An angle-dependent inverse-square term in two dimensions

(a) In polar coordinates in two dimensions, let K = −∇² − 1/r + V(θ)/r² with V = 1 + (1/4) cos θ (ħ²/2m = 1). Decide whether K is bounded below, and if so enclose its lowest energy E₀.
(b) As in (a), with V = 3 + 4 cos θ.

Bounds are rounded outwards (lower ones down, upper ones up). Gaps and percentages come from the rounded numbers as printed.

(a) Let Λ be the lowest level of the angular operator H = −d²/dθ² + V. The radial problem has Λ/r², so by Hardy's inequality K is bounded below if Λ > 0, and not if Λ < 0. The ground state of H has no node, so work among states even in θ. With c = cos θ ∈ [−1, 1], V = c/4 + 1.

For real W(θ), integrating ‖ψ′ + Wψ‖² by parts gives H = A†A + U, with A = d/dθ + W and U = V + W′ − W². As A†A ≥ 0, Λ ≥ inf U, and a number lies under U if the difference can be written with no negative term. With W = (bc + a) sin θ, U = b²c⁴ + 2abc³ + (a² − b² + 2b)c² + (−2ab + a + 1/4)c − a² − b + 1, and inf U is largest near a = −0.243 and b = −0.0264. For W = (−3c/125 − 6/25) sin θ,
  W′ = −6c²/125 − 6c/25 + 3/125 and W² = −9c⁴/15625 − 36c³/3125 − 891c²/15625 + 36c/3125 + 36/625
  U = 9c⁴/15625 + 36c³/3125 + 141c²/15625 − 19c/12500 + 604/625
  U − 483/500 = (c + 1)[(36/15625)(c − 5/12)² + c²(9c/15625 + 27/3125)] ≥ 0
so Λ ≥ 483/500 = 0.966.

Take ψ = 1 − c/4, so that ψ′ = (1/4) sin θ. Averaging over the normalized measure, ⟨cⁿ⁺²⟩/⟨cⁿ⟩ = (n + 1)/(n + 2) and odd moments vanish, so ⟨c²⟩ = 1/2. Then
  norm = ⟨c²/16 − c/2 + 1⟩ = 1/32 + 1 = 33/32
  kinetic = ⟨−c²/16 + 1/16⟩ = −1/32 + 1/16 = 1/32
  potential = ⟨c³/64 − c²/16 − c/4 + 1⟩ = −1/32 + 1 = 31/32
and Λ ≤ (1/32 + 31/32)/(33/32) = 32/33 < 0.969697.

So K is bounded below. Its Friedrichs extension has E₀ = −1/(1 + 2√Λ)², which increases with Λ: E₀ ≥ −1/(1 + 2√(483/500))² > −0.113696 and E₀ ≤ −1/(1 + 2√(32/33))² < −0.113408.

So −0.113696 ≤ E₀ ≤ −0.113408, a gap of 0.25% of the binding energy. Numerically (uncertified) E₀ ≈ −0.1134188. On the same scale the lower bound misses it by 0.24%, and the upper by 0.0095%.

(b) With c = cos θ ∈ [−1, 1], V = 4c + 3.

With W = (bc + a) sin θ, U = b²c⁴ + 2abc³ + (a² − b² + 2b)c² + (−2ab + a + 4)c − a² − b + 3, and inf U is largest near a = −1.66 and b = −0.333. For W = (−13c/40 − 33/20) sin θ,
  W′ = −13c²/20 − 33c/20 + 13/40 and W² = −169c⁴/1600 − 429c³/400 − 4187c²/1600 + 429c/400 + 1089/400
  U = 169c⁴/1600 + 429c³/400 + 3147c²/1600 + 511c/400 + 241/400
  U − 13/40 = (c + 1)[(c + 2/3)²(169c/1600 + 6959/30000) + (23763/40000)(c + 434/801)²] ≥ 0
so Λ ≥ 13/40 = 0.325.

Take ψ = 1 − 2c + c², so that ψ′ = (2 − 2c) sin θ. Averaging over the normalized measure, ⟨cⁿ⁺²⟩/⟨cⁿ⟩ = (n + 1)/(n + 2) and odd moments vanish, so ⟨c²⟩ = 1/2 and ⟨c⁴⟩ = 3/8. Then
  norm = ⟨c⁴ − 4c³ + 6c² − 4c + 1⟩ = 3/8 + 3 + 1 = 35/8
  kinetic = ⟨−4c⁴ + 8c³ − 8c + 4⟩ = −3/2 + 4 = 5/2
  potential = ⟨4c⁵ − 13c⁴ + 12c³ + 2c² − 8c + 3⟩ = −39/8 + 1 + 3 = −7/8
and Λ ≤ (5/2 − 7/8)/(35/8) = 13/35 < 0.3715.

So K is bounded below. Its Friedrichs extension has E₀ = −1/(1 + 2√Λ)², which increases with Λ: E₀ ≥ −1/(1 + 2√(13/40))² > −0.2184 and E₀ ≤ −1/(1 + 2√(13/35))² < −0.2031.

So −0.2184 ≤ E₀ ≤ −0.2031, a gap of 7.3% of the binding energy. Numerically (uncertified) E₀ ≈ −0.21035. On the same scale the lower bound misses it by 3.8%, and the upper by 3.4%.